23 free fermions in a nonomino

· · A · ·
· B C D E
F G H I ·

A to I are unit squares. Spinless fermions fill the lowest 23 levels λₙ of the continuum −∇² in their union, which has hard walls. Bound each level and the total energy. How sharp is Yang's inequality?

Bounds are rounded outwards (lower ones down, upper ones up). Gaps and percentages come from the printed bounds.

With area 9, the Li–Yau bound on the sum is 2π×23²/9 ≥ 369.3. Cutting the region into rectangles, and freeing each side that isn't entirely wall, lowers every level. A rectangle's levels are π² times the sum of (half-waves/length)² along x and y:

piece | size | hard on | levels/π²
A | 1×1 | left, right, top | 1 + (1/2)² = 5/4; 1 + (3/2)² = 13/4; too high: 2² + (1/2)² = 17/4
BCDGHI | 3×2 | bottom | 0 + (1/4)² = 1/16; (1/3)² + (1/4)² = 25/144; (2/3)² + (1/4)² = 73/144; 0 + (3/4)² = 9/16; (1/3)² + (3/4)² = 97/144; (2/3)² + (3/4)² = 145/144; 1 + (1/4)² = 17/16; 0 + (5/4)² = 25/16; 1 + (3/4)² = 25/16; (1/3)² + (5/4)² = 241/144; (4/3)² + (1/4)² = 265/144; (2/3)² + (5/4)² = 289/144; (4/3)² + (3/4)² = 337/144; 1 + (5/4)² = 41/16; (5/3)² + (1/4)² = 409/144; 0 + (7/4)² = 49/16; (1/3)² + (7/4)² = 457/144; too high: (4/3)² + (5/4)² = 481/144
E | 1×1 | right, bottom, top | (1/2)² + 1 = 5/4; (3/2)² + 1 = 13/4; too high: (1/2)² + 2² = 17/4
F | 1×1 | left, bottom, top | (1/2)² + 1 = 5/4; (3/2)² + 1 = 13/4; too high: (1/2)² + 2² = 17/4

Hard partitions raise every level:

piece | size | levels/π²
A, E, F | 1×1 | 1 + 1 = 2; 1 + 2² = 5; 2² + 1 = 5; too high: 2² + 2² = 8
BCDGHI | 3×2 | (1/3)² + (1/2)² = 13/36; (2/3)² + (1/2)² = 25/36; (1/3)² + 1 = 10/9; 1 + (1/2)² = 5/4; (2/3)² + 1 = 13/9; 1 + 1 = 2; (4/3)² + (1/2)² = 73/36; (1/3)² + (3/2)² = 85/36; (2/3)² + (3/2)² = 97/36; (4/3)² + 1 = 25/9; (5/3)² + (1/2)² = 109/36; 1 + (3/2)² = 13/4; (5/3)² + 1 = 34/9; (4/3)² + (3/2)² = 145/36; (1/3)² + 2² = 37/9; 2² + (1/2)² = 17/4; (2/3)² + 2² = 40/9; 1 + 2² = 5; 2² + 1 = 5; too high: (5/3)² + (3/2)² = 181/36

Crouzeix–Raviart levels μₙ on triangles of diameter at most h give 1/λₙ ≤ 1/μₙ + (0.1893h)² (Liu). This proves λ₂₇ ≥ 48.3, which lets the Lehmann–Goerisch method turn 26 piecewise polynomial Ritz functions into lower bounds. Level by level, there are four lower bounds and two upper ones:

n | ≥ cut | ≥ enclosing 5×3 box | ≥ Liu | ≥ Lehmann | ≤ Ritz | ≤ partitioned
1 | 0.61 | 1.49 | 3.15 | 3.1694 | 3.1695 | 3.57
2 | 1.71 | 2.67 | 6.18 | 6.2204 | 6.2205 | 6.86
3 | 5.00 | 4.64 | 8.87 | 8.9580 | 8.9581 | 10.97
4 | 5.55 | 4.78 | 10.09 | 10.1741 | 10.1742 | 12.34
5 | 6.64 | 5.96 | 12.58 | 12.6847 | 12.6848 | 14.26
6 | 9.93 | 7.41 | 13.39 | 13.4731 | 13.4732 | 19.74
7 | 10.48 | 7.93 | 14.93 | 15.0387 | 15.0389 | 19.74
8 | 12.33 | 10.26 | 16.01 | 16.1185 | 16.1186 | 19.74
9 | 12.33 | 10.70 | 19.47 | 19.6689 | 19.6690 | 19.74
10 | 12.33 | 10.96 | 19.60 | 19.7392 | 19.7393 | 20.02
11 | 15.42 | 11.44 | 21.90 | 22.1393 | 22.1394 | 23.31
12 | 15.42 | 13.42 | 24.00 | 24.2592 | 24.2595 | 26.60
13 | 16.51 | 14.25 | 25.43 | 25.7521 | 25.7523 | 27.42
14 | 18.16 | 15.30 | 27.75 | 28.1502 | 28.1505 | 29.89
15 | 19.80 | 16.18 | 28.59 | 28.9307 | 28.9310 | 32.08
16 | 23.09 | 17.94 | 29.87 | 30.2298 | 30.2303 | 37.29
17 | 25.29 | 18.59 | 33.39 | 33.9090 | 33.9097 | 39.76
18 | 28.03 | 19.12 | 34.95 | 35.6287 | 35.6299 | 40.58
19 | 30.22 | 19.73 | 36.14 | 36.7029 | 36.7047 | 41.95
20 | 31.32 | 20.44 | 38.20 | 38.8329 | 38.8357 | 43.87
21 | 32.07 | 21.09 | 40.34 | 41.1974 | 41.2011 | 49.35
22 | 32.07 | 23.73 | 40.79 | 41.6252 | 41.6288 | 49.35
23 | 32.07 | 23.86 | 42.55 | 43.3993 | 43.4066 | 49.35

Below, bracketing sums the cut and partitioned columns, and the finer Liu row and the last row sum theirs. The other rows are separate runs. Rows with a polynomial degree use Lehmann–Goerisch and Ritz, on meshes that are plain or graded towards the re-entrant corners. Liu's totals are compared with the last upper bound.

method | size | total ≥ | total ≤ | gap/upper | time
bracketing | 4 and 4 pieces | 396 | 638 | 38% | –
Liu, h = 0.35 | 400 edges | 459.6 | – | 17% | 60 ms
Liu, h = 0.088 | 6784 edges | 548.1 | – | 1.4% | 1.0 s
degree 2 | 113 functions | no bound, as Ritz value 26 is 51.61 | 596.0 | – | 10 ms
degree 3 | 277 functions | 524 | 560 | 6.4% | 50 ms
degree 3, graded | 685 functions | 542 | 559 | 3.0% | 0.1 s
degree 5, graded | 3141 functions | 556.001 | 556.026 | 0.0045% | 0.4 s

In the plane, Yang's second inequality limits each level to three times the mean of those before it. For n = 2 to 23, the Ritz values make that at most 9.51, 14.1, 18.4, 21.4, 24.8, 27.4, 29.9, 32.2, 35.2, 37.6, 40.2, 43.0, 45.6, 48.4, 50.9, 53.4, 56.3, 59.1, 61.8, 64.5, 67.3, 70.0. It comes closest at n = 2, where Lehmann's bound is 65% of the limit.